Partition function of an Ising antiferromagnet on a wheel of 12 spokes

Spins σ = ±1 on sites a to m have H = −ΣJσσ′ over 24 bonds.
J = −1: ab, ac, ad, ae, af, ag, ah, ai, aj, ak, al, am, bc, bm, cd, de, ef, fg, gh, hi, ij, jk, kl, lm
Bound ln Z at kT = 1.

Bounds are rounded outwards (lower ones down, upper ones up), and the gaps between them come from the printed numbers.

As a trial state, keep only the tree af, bc, bm, cd, de, ef, gh, hi, ij, jk, kl, lm. Correlations multiply along it, with t = tanh(1) = 0.7616, so the other bonds' J⟨σσ⟩ are: ab via fedc, t⁵; ac via fed, −t⁴; ad via fe, t³; ae via f, −t²; ag via fedcbmlkjih, −t¹²; ah via fedcbmlkji, t¹¹; ai via fedcbmlkj, −t¹⁰; aj via fedcbmlk, t⁹; ak via fedcbml, −t⁸; al via fedcbm, t⁷; am via fedcb, −t⁶; fg via edcbmlkjih, t¹¹. Gibbs–Bogoliubov adds (−t² + t³ − t⁴ + t⁵ − t⁶ + t⁷ − t⁸ + t⁹ − t¹⁰ + 2t¹¹ − t¹²)/T to 13 ln 2 + 12 ln cosh(1), so ln Z ≥ 13.920. Retuning the tree's correlations gives 14.018, with af moving most, to −0.59.

If a random tree contains each bond with probability ρ, then H is the mean of tree models with couplings J/ρ, and convexity bounds ln Z from above. With the two trees
ag, ah, ai, ak, al, am, bc, bm, cd, de, ef, ij
ab, ac, ad, ae, af, aj, fg, gh, hi, jk, kl, lm
equally likely, ln Z ≤ 13 ln 2 + 12 ln cosh(2) ≤ 24.911. Over all 103,680 spanning trees, ρ is the effective resistance: 161/360 on ab, ac, ad, ae, af, ag, ah, ai, aj, ak, al, am; 199/360 on bc, bm, cd, de, ef, fg, gh, hi, ij, jk, kl, lm. That gives 24.930.

Any n sites can hold Σρ ≤ n − 1, and within that limit the best ρ evens out |J|/ρ. The densest part is the whole graph, with Σ|J| = 24 for twelve tree bonds. So ln Z ≤ 13 ln 2 + 12 ln cosh(2) ≤ 24.911, whatever the signs.

Splitting Z by the relative signs of some spins merges them into one, which feels the sum of their fields. Each line bounds one branch's ln Z with its own best ρ, after any constant ΣJσσ′/T among the merged spins.
a = b: field −2c − d − e − f − g − h − i − j − k − l − 2m; −1 + 12 ln 2 + 11 ln cosh(23/11) ≤ 22.860
a = −b: field −d − e − f − g − h − i − j − k − l; 1 + 12 ln 2 + 9 ln cosh(17/9) + 2 ln cosh(1) ≤ 21.151
a = b = h: field −2c − d − e − f − 2g − 2i − j − k − l − 2m; −2 + 11 ln 2 + 10 ln cosh(11/5) ≤ 20.8152
a = b = −h: field −2c − d − e − f − j − k − l − 2m; 11 ln 2 + 8 ln cosh(2) + 2 ln cosh(1) ≤ 19.0923
a = −b = h: field −d − e − f − 2g − 2i − j − k − l; 11 ln 2 + 8 ln cosh(2) + 2 ln cosh(1) ≤ 19.0923
a = −b = −h: field −d − e − f − j − k − l; 2 + 11 ln 2 + 6 ln cosh(5/3) + 4 ln cosh(1) ≤ 17.4112
a = b = h = e: field −2c − 2d − 2f − 2g − 2i − j − k − l − 2m; −3 + 10 ln 2 + 4 ln cosh(5/2) + 5 ln cosh(11/5) ≤ 18.782
a = b = h = −e: field −2c − 2g − 2i − j − k − l − 2m; −1 + 10 ln 2 + 5 ln cosh(11/5) + 2 ln cosh(2) + 2 ln cosh(1) ≤ 17.045
a = b = −h = e: field −2c − 2d − 2f − j − k − l − 2m; −1 + 10 ln 2 + 2 ln cosh(5/2) + 5 ln cosh(2) + 2 ln cosh(1) ≤ 17.052
a = b = −h = −e: field −2c − j − k − l − 2m; 1 + 10 ln 2 + 5 ln cosh(2) + 3 ln cosh(1) ≤ 15.858
a = −b = h = e: field −2d − 2f − 2g − 2i − j − k − l; −1 + 10 ln 2 + 2 ln cosh(5/2) + 5 ln cosh(2) + 2 ln cosh(1) ≤ 17.052
a = −b = h = −e: field −2g − 2i − j − k − l; 1 + 10 ln 2 + 5 ln cosh(2) + 3 ln cosh(1) ≤ 15.858
a = −b = −h = e: field −2d − 2f − j − k − l; 1 + 10 ln 2 + 2 ln cosh(2) + 3 ln cosh(5/3) + 4 ln cosh(1) ≤ 15.343
a = −b = −h = −e: field −j − k − l; 3 + 10 ln 2 + 3 ln cosh(5/3) + 4 ln cosh(1) ≤ 14.693
The table sums Z over these branches and those of further splits, giving each its own retuned tree for the lower bound. The spins are picked greedily for the upper bound, in an untimed search. Gaps are relative to ln Z − 13 ln 2, which by enumeration is 6.089.
spins merged | ln Z ≥ | ln Z ≤ | gap | time
ab | 14.404 | 23.027 | 142% | 0.1 s
abh | 14.741 | 21.145 | 105% | 0.1 s
abhe | 14.923 | 19.305 | 72% | 0.2 s
abhek | 15.088 | 17.467 | 39% | 0.2 s
abhekc | 15.091 | 16.627 | 25% | 0.4 s
abhekci | 15.094 | 15.852 | 12% | 0.8 s
abhekcif | 15.096 | 15.512 | 6.8% | 0.7 s

Of twelve rings of 3 bonds, all are frustrated; of twelve rings of 4 bonds, none is frustrated. Enumeration gives the levels −12 (×4), −10 (×72), −8 (×330), −6 (×776), … and ln Z = 15.100. Bethe's choice ρ = 1 gives 19.422, which the bounds already show to be too high. At other temperatures, without branching, ln Z is bounded as follows.
T | tree ≥ | exact | reweighted ≤
4 | 9.37 | 9.61 | 10.46
2 | 10.39 | 11.01 | 14.22
1/2 | 25.39 | 25.69 | 48.70
1/4 | 49.38 | 49.39 | 96.70